Bottom of the lowest band, from local energies, in a tetragonal lattice with space group P4/mcc

A particle in the infinite continuum has H = −∇² + V, where

V = −0.5 C₁ + 0.3 C₂
C₁ = cos x + cos y
C₂ = sin 2x sin y cos z − sin x sin 2y cos z

The coordinates are the phases bᵢ·r of the cell's reciprocal basis, so ∇² = ∂x² + ∂y² + 0.75∂z², with energies in units of ħ²b₁²/2m. Reciprocal vectors G = (h, j, l) have integer entries, and |G|² = h² + j² + 0.75l². Bound the least energy E₀, which is measured from V's mean.

Bounds are rounded outwards (lower ones down, upper ones up). Percentages come from the printed numbers.

Term by term V ≥ −(0.5×2 + 0.3×2) = −1.6, and subdividing the cell proves V ≥ v = −1.01. To improve on E₀ ≥ −1.01, write H = (∇ + ∇S)†·(∇ + ∇S) + ε, with S real and periodic. Here ε = V + ∇²S − |∇S|² is the local energy of exp(−S). The first term is nonnegative and annihilates exp(−S), so min ε ≤ E₀ ≤ max ε (Barta).

Build S from C₁ and C₂. Each symmetrized wave C below has −∇²C = tC, so its coefficient in ∇Cᵢ·∇Cⱼ is that in CᵢCⱼ times (tᵢ + tⱼ − t)/2.

wave | t | size at most
C₁ | 1 | 2
C₂ | 5.75 | 2
C₃ = cos x cos y | 2 | 1
C₄ = cos 2z | 3 | 1
C₅ = cos 2x + cos 2y | 4 | 2
C₆ = cos x cos y cos 2z | 5 | 1
C₇ = cos 2x cos 2z + cos 2y cos 2z | 7 | 2
C₈ = cos 3x cos y + cos x cos 3y | 10 | 2
C₉ = sin 3x sin y cos z − sin x sin 3y cos z | 10.75 | 2
C₁₀ = cos 3x cos y cos 2z + cos x cos 3y cos 2z | 13 | 2
C₁₁ = cos 4x + cos 4y | 16 | 2
C₁₂ = cos 3x cos 3y | 18 | 1
C₁₃ = cos 4x cos 2z + cos 4y cos 2z | 19 | 2
C₁₄ = cos 4x cos 2y + cos 2x cos 4y | 20 | 2
C₁₅ = cos 3x cos 3y cos 2z | 21 | 1
C₁₆ = cos 4x cos 2y cos 2z + cos 2x cos 4y cos 2z | 23 | 2

C₁² = 1 + 2 C₃ + (1/2) C₅, so |∇C₁|² = 1 − (1/2) C₅
C₁C₂ = (1/2) C₉, so ∇C₁·∇C₂ = −C₉
C₂² = 1/4 − (1/4) C₃ + (1/4) C₄ − (1/8) C₅ − (1/4) C₆ − (1/8) C₇ + (1/4) C₈ + (1/4) C₁₀ − (1/8) C₁₁ − (1/4) C₁₂ − (1/8) C₁₃ + (1/8) C₁₄ − (1/4) C₁₅ + (1/8) C₁₆, so |∇C₂|² = 23/16 − (19/16) C₃ + (17/16) C₄ − (15/32) C₅ − (13/16) C₆ − (9/32) C₇ + (3/16) C₈ − (3/16) C₁₀ + (9/32) C₁₁ + (13/16) C₁₂ + (15/32) C₁₃ − (17/32) C₁₄ + (19/16) C₁₅ − (23/32) C₁₆

For S = s₁C₁ + s₂C₂, ε has mean −s₁² − 1.4375 s₂², and its terms include C₁ times −0.5 − s₁ and C₂ times 0.3 − 5.75 s₂.

The coefficients −0.5 and 6/115 would make ∇²S cancel V. Tuned for a term-by-term estimate, S = −0.45 C₁ + 0.052 C₂ gives
ε = −0.206387 − 0.05 C₁ + 0.001 C₂ + 0.003211 C₃ − 0.002873 C₄ + 0.1025175 C₅ + 0.002197 C₆ + 0.0007605 C₇ − 0.000507 C₈ − 0.0468 C₉ + 0.000507 C₁₀ − 0.0007605 C₁₁ − 0.002197 C₁₂ − 0.0012675 C₁₃ + 0.0014365 C₁₄ − 0.003211 C₁₅ + 0.0019435 C₁₆.
The waves add up to at most 0.4287 in size, so E₀ ≥ −0.636.

Tuned for the true minimum, S = −0.36 C₁ + 0.042 C₂ gives
ε = −0.13213575 − 0.14 C₁ + 0.0585 C₂ + 0.00209475 C₃ − 0.00187425 C₄ + 0.065626875 C₅ + 0.00143325 C₆ + 0.000496125 C₇ − 0.00033075 C₈ − 0.03024 C₉ + 0.00033075 C₁₀ − 0.000496125 C₁₁ − 0.00143325 C₁₂ − 0.000826875 C₁₃ + 0.000937125 C₁₄ − 0.00209475 C₁₅ + 0.001267875 C₁₆.
Subdivision proves −0.341 ≤ ε ≤ 0.29 everywhere.

Since min ε is concave in S, it can be maximized numerically, and then proved by subdivision. The listed waves join S in order of their terms' sizes in the last ε above. The shortfall is measured from the upper end of −0.230390 ≤ E₀ ≤ −0.230389, which Ritz's method and a Schur complement give in 552 fully symmetric functions (the ground state is positive, so it has that symmetry).

waves in S | rounded coefficients of C₁, C₂ | E₀ ≥ | relative shortfall | time
C₁ and C₂ | −0.36, 0.041 | −0.341 | 48% | 0.1 s
+ C₅, C₉ | −0.44, 0.049 | −0.264 | 15% | 0.3 s
+ C₃, C₁₅, C₁₆ | −0.44, 0.050 | −0.260 | 13% | 2.1 s
+ C₄, C₆, C₁₂, C₁₃, C₁₄ | −0.46, 0.050 | −0.255 | 11% | 0.6 s
+ C₇, C₈, C₁₀, C₁₁ | −0.45, 0.050 | −0.249 | 8.1% | 0.6 s
+ 16 more from the previous row's ε | −0.47, 0.052 | −0.23089 | 0.22% | 1.4 s

Add one wave to C₁ and C₂ and optimize again, for six of the 14 others. C₄ with a rounded coefficient of −0.00083 gives E₀ ≥ −0.338 (removing 2.7% of the shortfall), C₅ with 0.016 gives −0.281 (54%) and C₁₅ with −0.00014 gives −0.338 (2.7%). C₃, C₉ and C₁₆ each remove little or nothing.

Second-order perturbation theory gives −0.5²×1/1 − 0.3²×(1/4)/5.75 ≈ −0.2539, which is provably too low, by about 10% of |E₀|.